Moments of a positive wave function for a hindered plane rotor

(a) A plane rotor has H = −d²/dθ² + V with V = 3 cos 2θ, on 2π-periodic functions and in units of its rotational constant. E₀ is its lowest energy. Enclose E₀ by the method of Handy and Bessis, with no trial state.
(b) As in (a), with V = 5 cos 2θ.

Bounds are rounded outwards (lower ones down, upper ones up). Gaps and percentages come from the rounded numbers as printed.

(a) The ground state has no node, so work among states even in θ. With c = cos θ ∈ [−1, 1], V = 6c² − 3.

The lowest eigenfunction ψ is positive, so μₙ = (c²ⁿ, ψ) are moments of a positive measure; set μ₀ = 1. Moving H onto the test function gives Eμₙ = (Hc²ⁿ, ψ), which fixes each next moment.

Eμ₀ = 6μ₁ − 3μ₀ gives μ₁ = (E + 3)/6. As c² ≥ 0, μ₁ ≥ 0, that is E ≥ −3. As 1 − c² ≥ 0, μ₀ − μ₁ ≥ 0, that is E ≤ 3.

Eμ₁ = −2μ₀ + μ₁ + 6μ₂ gives μ₂ = (E² + 2E + 9)/36. As c²(1 − c²) ≥ 0, μ₁ − μ₂ ≥ 0, that is −E² + 4E + 9 ≥ 0. Its real zeros are near −1.6056 and 5.61. It is negative on [−3, −1.61], so E₀ > −1.61. By Cauchy–Schwarz, μ₀μ₂ − μ₁² ≥ 0, that is E ≤ 0.

Eμ₂ = −12μ₁ + 13μ₂ + 6μ₃ gives μ₃ = (E³ − 11E² + 55E + 99)/216. By Cauchy–Schwarz with weight c², μ₁μ₃ − μ₂² ≥ 0, that is −E³ + 19E + 18 ≥ 0. Its real zeros are near −3.77, −1.00000 and 4.77. It is negative on [−1.61, −1.001], so E₀ > −1.001. By Cauchy–Schwarz with weight 1 − c², (μ₀ − μ₁)(μ₂ − μ₃) − (μ₁ − μ₂)² ≥ 0, that is −E³ + 8E² − 13E − 18 ≥ 0. Its real zero is near −0.86919. It is negative on [−0.869, 0], so E₀ < −0.869.

Eμ₃ = −30μ₂ + 33μ₃ + 6μ₄ gives μ₄ = (E⁴ − 44E³ + 598E² − 1356E − 1647)/1296. By Cauchy–Schwarz with weight c² − c⁴, (μ₁ − μ₂)(μ₃ − μ₄) − (μ₂ − μ₃)² ≥ 0, that is −5E⁵ + 120E⁴ − 630E³ − 448E² + 5067E + 4536 ≥ 0. Its real zeros are near −2.05, −0.939423, 4.74, 6.18 and 16.1. It is negative on [−1.001, −0.9395], so E₀ > −0.9395. By Cauchy–Schwarz with weight c⁴, μ₂μ₄ − μ₃² ≥ 0, that is −5E⁵ + 72E⁴ + 114E³ + 44E² − 6597E − 6156 ≥ 0. Its real zeros are near −0.932577, 4.74 and 15.5. It is negative on [−0.9325, −0.869], so E₀ < −0.9325.

Eμ₄ = −56μ₃ + 61μ₄ + 6μ₅ gives μ₅ = (E⁵ − 105E⁴ + 3618E³ − 41530E² + 99549E + 133731)/7776. As c⁶(1 − c²)² ≥ 0, μ₃ − 2μ₄ + μ₅ ≥ 0, that is E⁵ − 117E⁴ + 4182E³ − 49102E² + 117801E + 157059 ≥ 0. Its real zeros are near −0.937173, 4.75, 16.1, 35.7 and 61.4. It is negative on [−0.9395, −0.9372], so E₀ > −0.9372. As c⁴(1 − c²)³ ≥ 0, μ₂ − 3μ₃ + 3μ₄ − μ₅ ≥ 0, that is −E⁵ + 123E⁴ − 4518E³ + 53698E² − 129465E − 172125 ≥ 0. Its real zeros are near −0.936417, 4.75, 16.1, 35.9 and 67.3. It is negative on [−0.9364, −0.9325], so E₀ < −0.9364.

So −0.93720 ≤ E₀ ≤ −0.93640, a gap of 0.039% of the zero-point energy (2.06). Numerically (uncertified) E₀ ≈ −0.936818. On the same scale the lower bounds −3.00000, −1.61000, −1.00100, −0.93950 and −0.93720 miss it by 100%, 33%, 3.1%, 0.13% and 0.019%, and the upper bounds 3.00000, 0.00000, −0.86900, −0.93250 and −0.93640 by 191%, 45%, 3.3%, 0.21% and 0.020%.

(b) With c = cos θ ∈ [−1, 1], V = 10c² − 5.

Eμ₀ = 10μ₁ − 5μ₀ gives μ₁ = (E + 5)/10. As c² ≥ 0, μ₁ ≥ 0, that is E ≥ −5. As 1 − c² ≥ 0, μ₀ − μ₁ ≥ 0, that is E ≤ 5.

Eμ₁ = −2μ₀ − μ₁ + 10μ₂ gives μ₂ = (E² + 6E + 25)/100. As c²(1 − c²) ≥ 0, μ₁ − μ₂ ≥ 0, that is −E² + 4E + 25 ≥ 0. Its real zeros are near −3.385 and 7.39. It is negative on [−5, −3.4], so E₀ > −3.4. By Cauchy–Schwarz, μ₀μ₂ − μ₁² ≥ 0, that is E ≤ 0.

Eμ₂ = −12μ₁ + 11μ₂ + 10μ₃ gives μ₃ = (E³ − 5E² + 79E + 325)/1000. By Cauchy–Schwarz with weight c², μ₁μ₃ − μ₂² ≥ 0, that is −3E³ − 8E² + 105E + 250 ≥ 0. Its real zeros are near −6.15, −2.3286 and 5.82. It is negative on [−3.4, −2.33], so E₀ > −2.33. By Cauchy–Schwarz with weight 1 − c², (μ₀ − μ₁)(μ₂ − μ₃) − (μ₁ − μ₂)² ≥ 0, that is −3E³ + 32E² − 55E − 250 ≥ 0. Its real zero is near −1.9445. It is negative on [−1.94, 0], so E₀ < −1.94.

Eμ₃ = −30μ₂ + 31μ₃ + 10μ₄ gives μ₄ = (E⁴ − 36E³ + 534E² − 324E − 2575)/10000. By Cauchy–Schwarz with weight c² − c⁴, (μ₁ − μ₂)(μ₃ − μ₄) − (μ₂ − μ₃)² ≥ 0, that is −E⁵ + 24E⁴ − 94E³ − 704E² + 2415E + 7000 ≥ 0. Its real zeros are near −4.17, −2.16515, 5.61, 8.55 and 16.2. It is negative on [−2.33, −2.166], so E₀ > −2.166. By Cauchy–Schwarz with weight c⁴, μ₂μ₄ − μ₃² ≥ 0, that is −E⁵ + 8E⁴ + 106E³ + 292E² − 3745E − 8500 ≥ 0. Its real zeros are near −2.13359, 5.53 and 15.1. It is negative on [−2.133, −1.94], so E₀ < −2.133.

Eμ₄ = −56μ₃ + 59μ₄ + 10μ₅ gives μ₅ = (E⁵ − 95E⁴ + 3218E³ − 34630E² + 60781E + 333925)/100000. As c⁶(1 − c²)² ≥ 0, μ₃ − 2μ₄ + μ₅ ≥ 0, that is E⁵ − 115E⁴ + 4038E³ − 45810E² + 75161E + 417925 ≥ 0. Its real zeros are near −2.155815, 5.63, 16.3, 35.0 and 60.2. It is negative on [−2.166, −2.1559], so E₀ > −2.1559. As c⁴(1 − c²)³ ≥ 0, μ₂ − 3μ₃ + 3μ₄ − μ₅ ≥ 0, that is −E⁵ + 125E⁴ − 4598E³ + 53150E² − 88201E − 483675 ≥ 0. Its real zeros are near −2.149853, 5.61, 16.1, 35.8 and 69.7. It is negative on [−2.1498, −2.133], so E₀ < −2.1498.

So −2.1559 ≤ E₀ ≤ −2.1498, a gap of 0.21% of the zero-point energy (2.85). Numerically (uncertified) E₀ ≈ −2.15308. On the same scale the lower bounds −5.0000, −3.4000, −2.3300, −2.1660 and −2.1559 miss it by 100%, 44%, 6.2%, 0.45% and 0.099%, and the upper bounds 5.0000, 0.0000, −1.9400, −2.1330 and −2.1498 by 251%, 76%, 7.5%, 0.70% and 0.12%.